Two-sided bounds on the π ionization energies of isoalloxazine

Isoalloxazine, C₁₀H₆N₄O₂, has the SMILES O=c1nc2[nH]c3ccccc3nc-2c(=O)[nH]1, whose order numbers its heavy atoms. It is held planar, with these (y, z) in Å: O1 (−1.45, 4.69), C2 (−0.85, 3.63), N3 (−1.49, 2.40), C4 (−0.75, 1.32), N5 (−1.37, 0.10), C6 (−0.70, −1.10), C7 (−1.37, −2.34), C8 (−0.62, −3.51), C9 (0.78, −3.47), C10 (1.45, −2.26), C11 (0.72, −1.05), N12 (1.39, 0.15), C13 (0.72, 1.25), C14 (1.44, 2.57), O15 (2.65, 2.69), N16 (0.57, 3.64). Hydrogens lie on the outer bisectors, with N–H = 1.01 Å and C–H = 1.09 Å. Ĥ is the Coulomb Hamiltonian of 18 π electrons (92 more are frozen) in 11 orbitals: π₁² π₂² π₃² π₄² π₅² π₆² π₇² π₈² π₉² of Hartree–Fock (RHF) in 6-31G, and the lowest 2 of the 7 virtual π combinations closest to the STO-3G space. Its rounded integrals define a finite-basis problem, not the continuum one. Energies are in eV, with totals counted from E(RHF) = −749.397 Eh. The Fock levels are π₁ −18.56 (18% on N5), π₂ −17.12 (22% on N16), π₃ −15.74, π₄ −14.62, π₅ −14.04 (25% on N12), π₆ −12.02 (23% on N3), π₇ −11.40 (40% on N16), π₈ −10.16 (30% on C7), π₉ −9.09 (21% on N3), π₁₀ 1.54 (27% on N12) and π₁₁ 3.94 (23% on C4). Percentages are uncertified weights of orbitals on atoms and, below, of vectors in excitations i → a of the RHF determinant (only the largest are listed).

ψ is the lowest of 1210 ¹A′ states (in Cs). Bound the vertical ionization energies I₁ ≤ I₂ ≤ …, counted within each symmetry, to ²A″ states of C₁₀H₆N₄O₂⁺ in the same orbitals, with trial spaces of up to n + 1 holes and n particles (1h, 2h1p, …) and sharp floors under higher levels. Bounds are rounded outwards. Widths are taken from the printed bounds; other table entries, intermediate steps and diagnostics use unrounded values.

As exceptions, the intervals for I + ε and comparisons between bounds come from the printed numbers. In the tables, the Ritz value θ₁ is an upper bound, and so is rounded up.

A converged Temple bound fixes ψ's energy at −0.6987. Counted from there, Ritz values θ_j are upper bounds on I_j. Let W be the Gram matrix of their residuals, with W₁₁ = σ₁². Let β_m be level m + 1, rounded down after an untimed diagonalization and proved by a Cholesky factorization, so that I_(m+1) ≥ β_m. If θ_m < β_m, the eigenvalues of the m×m matrix θ_j δ_jk − W_jk/√((β_m − θ_j)(β_m − θ_k)) are lower bounds on I₁ to I_m (Lehmann; Temple for m = 1).

²A″ has 5445 states, beginning with 92% π₉ hole, 91% π₈ hole, 87% π₇ hole and 83% π₆ hole, and β₁ = 9.62, β₂ = 10.76 and β₃ = 11.25. The bare π₉ hole has θ = 9.090 + 0.699, and 40% of its variance is from 2h1p terms; its largest part is 6.8% π₅² π₉ → π₁₀². At 3h2p, θ₁ = 8.584, θ₂ = 9.655, W₁₁ = 1.208, W₂₂ = 1.191 and |W₁₂| = 0.06207. Temple gives I₁ ≥ 8.584 − 1.208/(9.62 − 8.584) ≈ 7.41. For m = 2 the diagonal is 8.584 − 1.208/2.176 = 8.03 and 9.655 − 1.191/1.105 = 8.58, and the coupling 0.06207/√(2.176×1.105) = 0.0400, so I₁ ≥ 8.02 and I₂ ≥ 8.58.
space | size | ms | θ₁ | σ₁ | I₁ ≥ (m = 1) | I₁ ≥ (m = 2) | I₁ ≥ (m = 3) | I₂ without β₁ | I₃ without β₂
1h | 9 | 66 | 9.79 | 4.87 | – | – | – | ≤ 10.86 | ≤ 12.11
2h1p | 171 | 64 | 9.18 | 3.94 | −25.86 | −19.38 | – | [−0.61, 10.25] | ≤ 11.42
3h2p | 1215 | 250 | 8.59 | 1.10 | 7.41 | 8.02 | 7.57 | [8.58, 9.66] | [8.91, 10.81]
4h3p | 3555 | 4100 | 8.558 | 0.506 | 8.315 | 8.440 | 8.461 | [9.46, 9.63] | [10.21, 10.78]
At 4h3p, m = 3 is 2.5 times as tight as Temple.

The best bounds, including those from β, compare with Koopmans' theorem (ε is the Fock level, as rounded) as follows, for the distinct tabulated levels enclosed to within 2 eV:
state | largest part | I | width/I | Koopmans' −ε | I + ε
1 ²A″ | 92% π₉ hole | [8.461, 8.558] | 1.1% | 9.09 | [−0.629, −0.532]
2 ²A″ | 91% π₈ hole | [9.62, 9.63] | 0.10% | 10.16 | [−0.54, −0.53]
3 ²A″ | 87% π₇ hole | [10.76, 10.78] | 0.19% | 11.40 | [−0.64, −0.62]